The order of the low levels of two electrons on six charges 5/4 (centred pentagon, R = 1.5 bohr)

Two electrons move in the continuum around fixed point charges: X(2), X(3), X(4), X(5) and X(6) go round a regular pentagon, at a distance R from X(1) at its centre, where R = 1.5. In atomic units Ĥ = h₁ + h₂ + 1/r₁₂, with h = −∇²/2 − (5/4)/r_X(1) − (5/4)/r_X(2) − (5/4)/r_X(3) − (5/4)/r_X(4) − (5/4)/r_X(5) − (5/4)/r_X(6). Energies omit the Coulomb energy among the centres, 5·(25/16)/1.5 + 5·(25/16)/1.7633 + 5·(25/16)/2.8532 ≈ 12.377. The point group is D5h, with X(1) at (0, 0, 0) and X(2) at (1.50, 0, 0) and the others placed by symmetry. Levels are numbered 1¹A₁′, 2¹A₁′, … in each sector. How much of their order can be proved?

Bounds are rounded outwards (lower ones down, upper ones up). Gaps come from the printed numbers.

The states of h below −1.49 are counted by the eigenvalues above 1 of its Birman–Schwinger kernel. Expanding that in 1224 Sturmians, with a bound on the rest, shows that eigenvalue number 24 is at most 0.962, so there are only 23: 4×a₁′ + 3×e₁′ + 3×a₂″ + 3×e₂′ + e₁″ + e₂″. Gaussian orbitals |i⟩ approximate those, and e₁″ + a₁′ + e₁′ + e₂′ more allow for correlation. Bounds on their residuals prove h ≥ Σ eᵢ|i⟩⟨i| − 1.49(1 − P), where P projects on all 30. These are the main ones used below, with their radius about the centre of charge, their mean inverse distance from each kind of centre (which shows where they sit) and their e:

orbital | √⟨r²⟩ | ⟨1/r_X(1)⟩ | ⟨1/r_X(2)⟩ | e
1a₁′ | 1.10 | 1.40 | 0.69 | −4.915
1e₁′ | 1.57 | 0.75 | 0.71 | −3.901
2a₁′ | 1.79 | 1.08 | 0.63 | −3.121
1a₂″ | 1.65 | 0.76 | 0.53 | −3.055
1e₂′ | 1.8 | 0.61 | 0.70 | −3.053
1e₁″ | 2.2 | 0.54 | 0.48 | −2.298
3a₁′ | 2.3 | 0.53 | 0.45 | −2.238
2e₁′ | 2.8 | 0.52 | 0.44 | −2.065

Without repulsion a configuration has its bare energy, the sum of its e. A state with an electron outside P is only known to lie above −4.915 − 1.49 = −6.405, a ceiling on every bound from these orbitals. Bazley's projection restores part of the repulsion: by Cauchy–Schwarz, 1/r₁₂ is at least the operator that is (Q r₁₂ Q)⁻¹ on a set Q of configurations and 0 elsewhere, so that replacement lowers every level. Here Q holds all 900 products, and the true Ĥ in the same space gives upper bounds (26 s). Each gap is relative to the level's distance below the one-electron ion at −4.914.

level | leading configuration (uncertified) | its bare energy | lower | upper | gap
1¹A₁′ | (1a₁′)² 96% | −4.915 − 4.915 = −9.830 | −9.036 | −8.993 | 1.1%
1³E₁′ | 1a₁′ 1e₁′ 99% | −4.915 − 3.901 = −8.816 | −8.286 | −8.274 | 0.36%
1¹E₁′ | 1a₁′ 1e₁′ 97% | −4.915 − 3.901 = −8.816 | −8.086 | −8.040 | 1.5%
1³A₁′ | 1a₁′ 2a₁′ 98% | −4.915 − 3.121 = −8.036 | −7.503 | −7.475 | 1.1%
1¹E₂′ | 1a₁′ 1e₂′ 68% | −4.915 − 3.053 = −7.968 | −7.484 | −7.470 | 0.55%
1³E₂′ | 1a₁′ 1e₂′ 99% | −4.915 − 3.053 = −7.968 | −7.447 | −7.424 | 0.92%
1³A₂″ | 1a₁′ 1a₂″ 98% | −4.915 − 3.055 = −7.970 | −7.429 | −7.408 | 0.84%
2¹A₁′ | 1a₁′ 2a₁′ 68% | −4.915 − 3.121 = −8.036 | −7.387 | −7.301 | 3.6%
1¹A₂″ | 1a₁′ 1a₂″ 95% | −4.915 − 3.055 = −7.970 | −7.331 | −7.281 | 2.1%
1³A₂′ | (1e₁′)² 99% | −3.901 − 3.901 = −7.802 | −7.293 | −7.281 | 0.51%
2¹E₂′ | (1e₁′)² 66% | −3.901 − 3.901 = −7.802 | −7.153 | −7.091 | 2.8%
3¹A₁′ | (1e₁′)² 69% | −3.901 − 3.901 = −7.802 | −7.124 | −7.058 | 3.1%
1¹E₁″ | 1a₁′ 1e₁″ 89% | −4.915 − 2.298 = −7.213 | −6.757 | −6.739 | 0.99%
1³E₁″ | 1a₁′ 1e₁″ 97% | −4.915 − 2.298 = −7.213 | −6.753 | −6.733 | 1.1%
2³A₁′ | 1a₁′ 3a₁′ 98% | −4.915 − 2.238 = −7.153 | −6.710 | −6.686 | 1.4%
4¹A₁′ | 1a₁′ 3a₁′ 95% | −4.915 − 2.238 = −7.153 | −6.696 | −6.661 | 2.0%
2¹E₁′ | 1a₁′ 2e₁′ 44% | −4.915 − 2.065 = −6.980 | −6.599 | −6.581 | 1.1%
2³E₁′ | 1a₁′ 2e₁′ 98% | −4.915 − 2.065 = −6.980 | −6.589 | −6.560 | 1.8%
2³E₂′ | 1e₁′ 1e₂′ 85% | −3.901 − 3.053 = −6.954 | −6.577 | −6.569 | 0.48%
3³E₁′ | 1e₁′ 2a₁′ 85% | −3.901 − 3.121 = −7.022 | −6.554 | −6.531 | 1.4%

The same calculation puts every other level at −6.504 or above, so exactly 5·1 + 5·2 + 4·3 + 6·6 = 63 states lie lower, counting each level's spin and spatial degeneracy. The proved order is 1¹A₁′ < 1³E₁′ < 1¹E₁′ < {1³A₁′, 1¹E₂′} < {1³E₂′, 1³A₂″} < {2¹A₁′, 1¹A₂″, 1³A₂′} < {2¹E₂′, 3¹A₁′} < {1¹E₁″, 1³E₁″} < {2³A₁′, 4¹A₁′} < {2¹E₁′, 2³E₁′, 2³E₂′} < 3³E₁′, with chains of overlapping enclosures in braces. Within braces, 2¹A₁′ lies below 1³A₂′; 2¹E₁′ lies below 2³E₂′. Repulsion puts 2³E₂′ below 3³E₁′, although 1e₁′ 1e₂′ starts 0.068 above 1e₁′ 2a₁′.

Separate Temple–Lehmann bounds with correlated Gaussians narrow 1¹A₁′ to [−8.9994921, −8.9994724], 1³E₁′ to [−8.2759751, −8.2759177] and 1¹E₁′ to [−8.048641, −8.048526].

Where one configuration makes up at least half of both a triplet and a singlet of the same symmetry, the best of these enclosures test Hund's rule. The means are those of the pure configuration in each spin:

configuration | levels | ⟨r₁₂⟩ | ⟨1/r₁₂⟩ | singlet − triplet | lower level
1a₁′ 1e₁′ | 1³E₁′, 1¹E₁′ | 2.04, 1.52 | 0.559, 0.839 | [0.2272767, 0.2274491] | triplet
1a₁′ 2a₁′ | 1³A₁′, 2¹A₁′ | 1.99, 1.84 | 0.575, 0.843 | [0.088, 0.202] | triplet
1a₁′ 1e₂′ | 1³E₂′, 1¹E₂′ | 2.04, 1.98 | 0.559, 0.653 | [−0.060, −0.023] | singlet
1a₁′ 1a₂″ | 1³A₂″, 1¹A₂″ | 1.98, 1.71 | 0.583, 0.749 | [0.077, 0.148] | triplet
1a₁′ 1e₁″ | 1³E₁″, 1¹E₁″ | 2.30, 2.28 | 0.500, 0.539 | [−0.024, 0.014] | undecided
1a₁′ 3a₁′ | 2³A₁′, 4¹A₁′ | 2.40, 2.37 | 0.479, 0.514 | [−0.010, 0.049] | undecided